Weighted clusters for the spin-1/2 ring-exchange model on the triangular lattice, K = 1

Spins 1/2 sit on the infinite triangular lattice. Its 2D cell has one site (A), and A(1,0) is A shifted by (1,0) cells. Each cell's three bonds are equivalent, with J = 1: A–A(1,0), A–A(0,1), A–A(1,−1).
H = Σ J Sᵢ·Sⱼ + K Σ R counts each bond once, with K = 1 and ħ = 1. Each cell has a term R on the rings A–A(0,1)–A(1,0)–A(1,−1), A–A(0,1)–A(1,1)–A(1,0) and A–A(1,−1)–A(2,−1)–A(1,0). It is the cyclic permutation of the four spins plus its inverse. Bound the ground-state energy per site, e.

Bounds are rounded outwards (lower ones down, upper ones up), and a tiny safety margin can shift even round values. Unless stated otherwise, gaps and percentages come from the printed numbers.

Let c be the mean of ⟨S·S⟩ over the bonds and r that of ⟨R⟩ over the rings. Then e = 3c + 3r. One bond has S·S = −3/4, 1/4 at total spin 0, 1, with levels −0.75, 0.25. R lies between −2 and 2. Term by term, e ≥ −3 × 0.75 − 3 × 2 = −8.2500.

Any state bounds e from above. These repeat a unit along the given cell vectors, perhaps with commuting or disjoint gates on top, so that interval arithmetic can evaluate them on the infinite lattice.
optimized unit | repeated by | e ≤
four unentangled spins | (2,0) (0,2) | −0.9166
one 16-site cluster | (3,2) (2,−4) | −1.7577
one 16-site cluster joined by three 4-site gates | (3,2) (2,−4) | −1.8731

For Anderson's cluster bound, spread one cell's total couplings, 3 for c and 3 for r, over the matching terms in a cluster, to make an operator W. Averaged over its symmetry copies, ⟨W⟩ = e in the ground state, so e ≥ λ for its lowest eigenvalue λ. The weights can be tuned, and other terms added with weights that cancel over equivalent places, since neither changes that average. These are six of 42 clusters tried with tuned weights, each the best trade-off of bound and simplicity in its size range, except V, picked as a weaker contrast:
I, a bond with two of its eight neighbours: A, A(1,0), A(0,1), A(1,−1)
II, a triangle with five of its nine neighbours: A, A(1,0), A(0,1), A(−1,1), A(1,1), A(1,−1), A(2,0), A(2,−1)
III, a triangle with seven of its nine neighbours and one further site: A, A(1,0), A(0,1), A(−1,1), A(1,1), A(1,−1), A(2,0), A(2,−1), A(0,−1), A(0,2), A(3,−1)
IV, a triangle with its nine neighbours and one further site: A, A(1,0), A(0,1), A(−1,1), A(1,1), A(1,−1), A(2,0), A(2,−1), A(0,−1), A(0,2), A(3,−1), A(−1,0), A(−1,2)
V, A with its six neighbours and six further sites: A, A(1,0), A(−1,0), A(0,1), A(0,−1), A(1,−1), A(−1,1), A(2,0), A(−2,0), A(0,2), A(0,−2), A(2,−2), A(−2,2)
VI, a bond with its eight neighbours and six further sites: A, A(1,0), A(0,1), A(1,−1), A(−1,0), A(2,0), A(0,−1), A(1,1), A(−1,1), A(2,−1), A(0,2), A(1,−2), A(−1,2), A(2,−2), A(−1,3), A(2,−3)

The table has certified lower bounds on e, with the number of free weights in brackets. The gap is from a row's best bound to the best trial state's energy, relative to 2.6231, that state's depth below the infinite-temperature energy 0.75.
cluster | sites | bonds | equal weights | tuned weights | added pair terms | added four-site terms | gap | seconds
I | 4 | 5 | −6.4501 | −6.4501 (1) | none free | none free | 174% | <0.1
II | 8 | 14 | −4.1568 | −3.9244 (10) | −3.8247 (15) | −3.4551 (78) | 60% | 0.3
III | 11 | 20 | −3.6664 | −3.4999 (15) | −3.4271 (30) | not run | 59% | 0.6
IV | 13 | 26 | −3.4275 | −3.1531 (21) | −3.0827 (44) | not run | 46% | 5
V | 13 | 18 | −4.2239 | −4.1389 (2) | −3.8969 (5) | −3.2135 (27) | 51% | 6
VI | 16 | 33 | −3.2593 | −3.0082 (15) | −2.9499 (35) | not run | 41% | 38
On VI, tuned weights close 18% of the gap from −3.2593 and added pair terms 4.2%.

Number the sites of VI from 1 to 16. Each row's terms share its weight evenly.
for | terms | equal weight | mean in a ground state of that W | tuned weight
c | 1–2 | 1/11 | −0.158 | 0.42
c | 1–3, 1–4, 2–3, 2–4 | 4/11 | −0.046 | 1.19
c | 1–5, 2–6 | 2/11 | −0.152 | 0.2
c | 1–7, 1–9, 2–8, 2–10 | 4/11 | −0.145 | 0.43
c | 3–8, 3–9, 4–7, 4–10 | 4/11 | −0.102 | 0.68
c | 3–11, 3–13, 4–12, 4–14 | 4/11 | −0.058 | 0.41
c | 5–7, 5–9, 6–8, 6–10 | 4/11 | −0.098 | −0.11
c | 7–12, 8–11, 9–13, 10–14 | 4/11 | −0.195 | −0.22
c | 11–13, 12–14 | 2/11 | −0.192 | 0.03
c | 11–15, 12–16, 13–15, 14–16 | 4/11 | −0.190 | −0.03
r | 1–3–2–4 | 1/7 | −0.279 | 0.24
r | 1–3–8–2, 1–4–10–2, 7–1–2–4, 9–1–2–3 | 4/7 | −0.654 | 0.73
r | 3–2–6–8, 4–2–6–10, 5–7–4–1, 5–9–3–1 | 4/7 | −0.905 | 0.67
r | 3–11–8–2, 4–2–10–14, 7–1–4–12, 9–13–3–1 | 4/7 | −0.841 | 0.69
r | 2–8–6–10, 5–9–1–7 | 2/7 | −1.105 | 0.26
r | 7–12–14–4, 9–13–11–3, 12–4–10–14, 13–3–8–11 | 4/7 | −1.262 | 0.3
r | 12–4–14–16, 13–15–11–3 | 2/7 | −1.508 | 0.11
Equal weights let r be −1.508 on 12–4–14–16 but −0.279 on the equivalent 1–3–2–4. Tuning gives these two terms the weights 0.055 and 0.24, and both means become −0.891 in a mixture of the tuned W's lowest states. For total Sᶻ = 0, 1, 2, 3, 4, W's lowest levels are −3.0084, −2.9987, −2.9581, −2.9053, −2.7436, and no other sector goes below the least of them. With these rounded weights, interval Cholesky factorization proves W ≥ −3.0085, so e ≥ −3.0085. The table's −3.0082 comes from a separate certificate, with the weights tuned to seven decimals.

That optimum still tells apart operators that the lattice makes equivalent. Added terms equalize the sets (a), (b) and (c) in turn, each the best of up to four tried, using 16 of the 20 further free weights.
set | added terms | mean just before its turn | weight
(a) | S·S on 1–6, 2–5 | −0.018 | 0.189
(a) | S·S on 1–11, 1–14, 2–12, 2–13 | −0.026 | 0.513
(a) | S·S on 3–7, 3–10, 4–8, 4–9 | −0.047 | −0.071
(a) | S·S on 5–12, 5–13, 6–11, 6–14 | −0.119 | −0.158
(a) | S·S on 7–10, 8–9 | −0.083 | −0.232
(a) | S·S on 7–16, 8–15, 9–15, 10–16 | −0.141 | −0.241
(b) | S·S on 1–8, 1–10, 2–7, 2–9 | −0.043 | 0.007
(b) | S·S on 1–12, 1–13, 2–11, 2–14 | −0.012 | 0.307
(b) | S·S on 3–4 | −0.021 | 0.022
(b) | S·S on 3–5, 3–6, 4–5, 4–6 | −0.051 | −0.115
(b) | S·S on 3–15, 4–16 | −0.019 | 0.016
(b) | S·S on 7–9, 8–10 | −0.030 | −0.005
(b) | S·S on 7–14, 8–13, 9–11, 10–12 | −0.066 | −0.232
(c) | S·S on 1–15, 1–16, 2–15, 2–16 | 0.050 | −0.031
(c) | S·S on 3–12, 3–14, 4–11, 4–13 | 0.037 | −0.284
(c) | S·S on 5–8, 5–10, 6–7, 6–9 | 0.047 | 0.056
(c) | S·S on 5–11, 5–14, 6–12, 6–13 | 0.070 | 0.06
(c) | S·S on 7–8, 9–10 | 0.069 | 0.131
(c) | S·S on 7–13, 8–14, 9–12, 10–11 | 0.053 | 0.068
The 17 earlier weights are now 0.507, 1.266, 0.383, 0.743, 0.253, 0.396, −0.259, −0.212, 0.037, −0.114, 0.235, 0.778, 0.657, 0.653, 0.215, 0.29, 0.172. With this rounding, W ≥ −2.9507, so e ≥ −2.9507, a gain of 0.0578. With unrounded weights, the three steps bring 76.5%, 16.8% and 6.7% of the gain. The table's −2.9499 comes from a separate certificate, with all 35 free weights tuned to seven decimals.

The best lower bound is the table's entry for VI with added pair terms, whose certificate isn't printed. So −2.9499 ≤ e ≤ −1.8731, which is 0.9565 to 2.0333 below the unentangled state's −0.9166. Diagonalizing 16 sites with periods (4,−4) (2,2) gives an uncertified −2.4356.
uncertified mean | optimum of cluster VI | best trial state | difference × coefficient in e
c | −0.1114 | −0.0936 | 0.0534
r | −0.8719 | −0.5308 | 1.0233
The last column adds up to 1.0767, which differs from cluster VI's gap of 1.0768 owing to rounding.

Retuning cluster IV, without added terms, at other values of K gives these bounds, beside its uncertified means:
K | e ≥ | c | r
0.25 | −1.0583 | −0.13 | −0.90
0.5 | −1.7488 | −0.12 | −0.93
0.75 | −2.4496 | −0.11 | −0.94
1.25 | −3.8578 | −0.11 | −0.94
1.5 | −4.5629 | −0.11 | −0.94
2 | −5.9742 | −0.11 | −0.94
Used as a trial state at another K, the original ground state has energy e + (3r)(K − 1), which can't be below that row's bound. Since e ≤ −1.8731, K = 2 gives r ≥ (−5.9742 + 1.8731)/3 ≥ −1.368 and K = 0.25 gives r ≤ (−1.0583 + 1.8731)/(−2.25) ≤ −0.362.